Weighted clusters for the spin-1 bilinear-biquadratic model on a four-coordinated trigonal net, J = (1, 1), b = −1

Spins 1 sit on an infinite four-coordinated trigonal net. Its 3D cell has six sites (A1 to A6), and A2(0,0,−1) is A2 shifted by (0,0,−1) cells. Each cell's twelve bonds form two symmetry classes:
class 1, J₁ = 1: A1–A2, A1–A2(0,0,−1), A3–A4, A3–A4(0,0,1), A5–A6, A5–A6(0,0,−1) (making chains)
class 2, J₂ = 1: A1–A4(0,−1,2), A1–A5(0,−1,−1), A2–A3, A2–A6(1,0,1), A3–A6(1,0,−2), A4–A5 (making chains)
H = Σ J [Sᵢ·Sⱼ + b (Sᵢ·Sⱼ)²] counts each bond once, with b = −1 and ħ = 1. Bound the ground-state energy per site, e.

Bounds are rounded outwards (lower ones down, upper ones up), and a tiny safety margin can shift even round values. Unless stated otherwise, gaps and percentages come from the printed numbers.

Let c₁, c₂ be the means of ⟨S·S⟩ over each class and q₁, q₂ those of ⟨(S·S)²⟩ over each class. Then e = c₁ + c₂ − q₁ − q₂. One bond has S·S = −2, −1, 1 at total spin 0, 1, 2, with levels −6, −2, 0. Term by term, e ≥ −2 × 6 = −12.0000.

Any state bounds e from above. These repeat a unit along the given cell vectors, perhaps with commuting or disjoint gates on top, so that interval arithmetic can evaluate them on the infinite lattice.
optimized unit | repeated by | e ≤
24 unentangled spins | (1,1,1) (0,1,−1) (0,0,4) | −5.1454
one 9-site and one 3-site cluster | (1,0,0) (0,1,0) (0,0,2) | −5.5911
one 9-site and one 3-site cluster joined by four 3-site gates | (1,0,0) (0,1,0) (0,0,2) | −5.8205

For Anderson's cluster bound, spread one cell's total couplings, 6 for c₁, 6 for c₂, −6 for q₁ and −6 for q₂, over the matching terms in a cluster, to make an operator W. Averaged over its symmetry copies, ⟨W⟩ = 6e in the ground state, so e ≥ λ/6 for its lowest eigenvalue λ. The weights can be tuned, and other terms added with weights that cancel over equivalent places, since neither changes that average. These are five of 35 clusters tried with tuned weights, each the best trade-off of bound and simplicity in its size range, except IV, picked as a weaker contrast:
I, A1 with its four neighbours: A1, A2, A2(0,0,−1), A5(0,−1,−1), A4(0,−1,2)
II, a class-1 bond with four of its six neighbours: A1, A2, A1(0,0,1), A2(0,0,−1), A5(0,−1,−1), A6(1,0,1)
III, a class-2 bond with its six neighbours: A1, A4(0,−1,2), A2, A3(0,−1,1), A5(0,−1,−1), A5(0,−1,2), A2(0,0,−1), A3(0,−1,2)
IV, a hexagon with two of its twelve neighbours: A1, A2, A3, A4, A3(0,0,−1), A2(0,0,−1), A1(0,0,−1), A4(0,0,1)
V, a class-1 bond with its six neighbours and two further sites: A1, A2, A1(0,0,1), A2(0,0,−1), A3, A4(0,−1,2), A5(0,−1,−1), A6(1,0,1), A5(0,−1,0), A6(1,0,0)

The table has certified lower bounds on e, with the number of free weights in brackets. The gap is from a row's best bound to the best trial state's energy, relative to 3.1538, that state's depth below the infinite-temperature energy −8/3.
cluster | sites | bonds by class | equal weights | tuned weights | added pair terms | added four-site terms | gap | seconds
I | 5 | 2+2 | −7.2604 | none free | none free | none free | 46% | <0.1
II | 6 | 3+2 | −8.1266 | −8.0236 (2) | none free | none free | 70% | 0.1
III | 8 | 4+3 | −7.3344 | −7.2320 (4) | −7.2187 (8) | −7.2184 (14) | 44% | 0.7
IV | 8 | 6+2 | −8.1405 | −8.0881 (4) | −7.9464 (8) | none free | 67% | 0.6
V | 10 | 3+6 | −7.4641 | −7.1933 (6) | −7.1063 (20) | not run | 41% | 39
On V, tuned weights close 16% of the gap from −7.4641 and added pair terms 5.3%. The 5 sites of I beat the 6 of II by 0.7632.

Number the sites of III from 1 to 8. Each row's terms share its weight evenly.
for | terms | equal weight | mean in a ground state of that W | tuned weight
c₁ | 1–3, 2–4 | 3 | −1.172 | 3
c₁ | 1–7, 2–8 | 3 | −1.172 | 3
c₂ | 1–2 | 2 | −0.912 | 4.3
c₂ | 1–5, 2–6 | 4 | −1.408 | 1.7
q₁ | 1–3, 2–4 | −3 | 2.389 | −3
q₁ | 1–7, 2–8 | −3 | 2.389 | −3
q₂ | 1–2 | −2 | 2.072 | −2.1
q₂ | 1–5, 2–6 | −4 | 2.760 | −3.9
Equal weights let q₂ be 2.072 on 1–2 but 2.760 on the equivalent 1–5. Tuning gives these two terms the weights −2.1 and −2.0, and both means become 2.418 in a mixture of the tuned W's lowest states. For total Sᶻ = 0, 1, 2, 3, 4, W's lowest levels are −43.3922, −43.0565, −42.3723, −41.2782, −39.6903, and no other sector goes below the least of them. With these rounded weights, interval Cholesky factorization proves W ≥ −43.3923, so e ≥ −7.2321. The table's −7.2320 comes from a separate certificate, with the weights tuned to seven decimals.

That optimum still tells apart operators that the lattice makes equivalent. Added terms equalize the sets (a) and (b) in turn, each the best of up to four tried, using two of the four further free weights.
set | added terms | mean just before its turn | weight
(a) | S·S on 1–8, 2–7 | 0.937 | −1.7
(a) | S·S on 3–5, 4–6 | 0.968 | 1.7
(b) | S·S on 1–4, 2–3 | 0.936 | −1.7
(b) | S·S on 5–7, 6–8 | 0.957 | 1.7
The eight earlier weights are now 3, 3, 2.8, 3.2, −3, −3, −3.1, −2.9. With this rounding, W ≥ −43.3127, so e ≥ −7.2188, a gain of 0.0133. With unrounded weights, the two steps bring 76% and 24% of the gain. The table's −7.2187 comes from a separate certificate, with all eight free weights tuned to seven decimals.

The best lower bound is the table's entry for V with added pair terms, whose certificate isn't printed. So −7.1063 ≤ e ≤ −5.8205, which is 0.6751 to 1.9609 below the unentangled state's −5.1454. Diagonalizing 12 sites with periods (1,0,0) (0,1,0) (0,0,2) gives an uncertified −6.3609.
uncertified mean | optimum of cluster V | best trial state | difference × coefficient in e
c₁ | −1.1807 | −1.0747 | 0.1060
c₂ | −1.1860 | −0.5281 | 0.6579
q₁ | 2.3732 | 2.3215 | 0.0517
q₂ | 2.3664 | 1.8962 | 0.4702
The last column adds up to 1.2858, which is cluster V's gap.

Retuning cluster III, without added terms, at other values of b gives these bounds, beside its uncertified means:
b | e ≥ | c₁ | c₂ | q₁ | q₂
−1.75 | −10.8793 | −1.17 | −1.15 | 2.44 | 2.45
−1.5 | −9.6587 | −1.18 | −1.17 | 2.43 | 2.44
−1.25 | −8.4425 | −1.19 | −1.18 | 2.42 | 2.43
−0.75 | −6.0289 | −1.22 | −1.21 | 2.39 | 2.40
−0.5 | −4.8358 | −1.23 | −1.23 | 2.37 | 2.38
0 | −2.5001 | −1.25 | −1.25 | 2.29 | 2.29
Used as a trial state at another b, the original ground state has energy e + (q₁ + q₂)(b + 1), which can't be below that row's bound. Since e ≤ −5.8205, b = 0 gives q₁ + q₂ ≥ (−2.5001 + 5.8205)/1 ≥ 3.320 and b = −1.75 gives q₁ + q₂ ≤ (−10.8793 + 5.8205)/(−0.75) ≤ 6.746.